Temple's bound as a function of the coupling for a perturbed oscillator on the line

A particle on the line has H = −d²/dx² + V with V = x² + gP and P = x⁴ − x (ħ²/2m = 1). E₀ is its lowest energy. Enclose E₀ by explicit functions of a small g ≥ 0.

Bounds are rounded outwards (lower ones down, upper ones up). Percentage gaps come from the rounded numbers as printed.

At g = 0, φ = e^(−x²/2) has energy 1 and the next level is 3. As
  P + 43/81 = x⁴ − x + 43/81 = (x² − 1/2)² + (x − 1/2)² + 5/162 ≥ 0
the next level stays at or above 3 − 43g/81. Averaging over the normalized φ², x is Gaussian with mean 0 and variance 1/2, so ⟨x⟩ = 0, ⟨x²⟩ = 1/2, ⟨x³⟩ = 0, ⟨x⁴⟩ = 3/4, ⟨x⁵⟩ = 0, ⟨x⁶⟩ = 15/8, ⟨x⁷⟩ = 0, ⟨x⁸⟩ = 105/16, ⟨x⁹⟩ = 0, ⟨x¹⁰⟩ = 945/32, ⟨x¹¹⟩ = 0, ⟨x¹²⟩ = 10395/64, ⟨x¹³⟩ = 0, ⟨x¹⁴⟩ = 135135/128 and ⟨x¹⁶⟩ = 2027025/256. Then
  ⟨P⟩ = ⟨x⁴ − x⟩ = 3/4
  ⟨P²⟩ = ⟨x⁸ − 2x⁵ + x²⟩ = 105/16 + 1/2 = 113/16
so for g < 648/415, Temple's inequality puts E₀ between η = 1 + 3g/4 and η − (13/2)g²/(2 − 415g/324).

The state ψ = (1 + gh)φ with h = −x⁴/8 − 3x²/8 + x/2 + 9/32 has ⟨h⟩ = 0 and cancels the first order, leaving (H − η)ψ = g²Rφ with R = (P − 3/4)h = −x⁸/8 − 3x⁶/8 + 5x⁵/8 + 3x⁴/8 + 3x³/8 − 7x²/32 − 21x/32 − 27/128. Here
  ⟨h²⟩ = ⟨x⁸/64 + 3x⁶/32 − x⁵/8 + 9x⁴/128 − 3x³/8 + 5x²/128 + 9x/32 + 81/1024⟩ = 105/1024 + 45/256 + 27/512 + 5/256 + 81/1024 = 55/128
  ⟨R⟩ = ⟨−x⁸/8 − 3x⁶/8 + 5x⁵/8 + 3x⁴/8 + 3x³/8 − 7x²/32 − 21x/32 − 27/128⟩ = −105/128 − 45/64 + 9/32 − 7/64 − 27/128 = −25/16
  ⟨hR⟩ = ⟨x¹²/64 + 3x¹⁰/32 − 9x⁹/64 + 15x⁸/256 − 15x⁷/32 + 3x⁶/32 + 39x⁵/128 + 411x⁴/1024 + 31x³/128 − 159x²/512 − 297x/1024 − 243/4096⟩ = 10395/4096 + 2835/1024 + 1575/4096 + 45/256 + 1233/4096 − 159/1024 − 243/4096 = 381/64
  ⟨R²⟩ = ⟨x¹⁶/64 + 3x¹⁴/32 − 5x¹³/32 + 3x¹²/64 − 9x¹¹/16 + 21x¹⁰/128 + 45x⁹/128 + 423x⁸/512 + x⁷/2 − 351x⁶/512 − 471x⁵/512 − 617x⁴/1024 + 33x³/256 + 1071x²/2048 + 567x/2048 + 729/16384⟩ = 2027025/16384 + 405405/4096 + 31185/4096 + 19845/4096 + 44415/8192 − 5265/4096 − 1851/4096 + 1071/4096 + 729/16384 = 61221/256
So the squared norm is N = 1 + 55g²/128, and the form of H − η is q = 381g³/64 − 25g²/16. With Δ = 2 − 415g/324, Temple's inequality reads (Δq − g⁴⟨R²⟩)/(ΔN − q) ≤ E₀ − η ≤ q/N while ΔN > q, that is
  (−25g²/8 + 72097g³/5184 − 213209g⁴/864)/(2 − 415g/324 + 155g²/64 − 269713g³/41472) ≤ E₀ − η ≤ (381g³/64 − 25g²/16)/(1 + 55g²/128)
Both sides start with the second-order term −25g²/16.

At three couplings, the last bounds on E₀ and their gap as a share of the second-order term are
g | lower | upper | numerical (uncertified) | size of that term | gap
1/45 | 1.0159312 | 1.0159606 | 1.0159532 | 0.000772 | 3.8%
1/18 | 1.03670 | 1.03787 | 1.03763 | 0.00482 | 24%
1/9 | 1.0529 | 1.0723 | 1.0692 | 0.0193 | 101%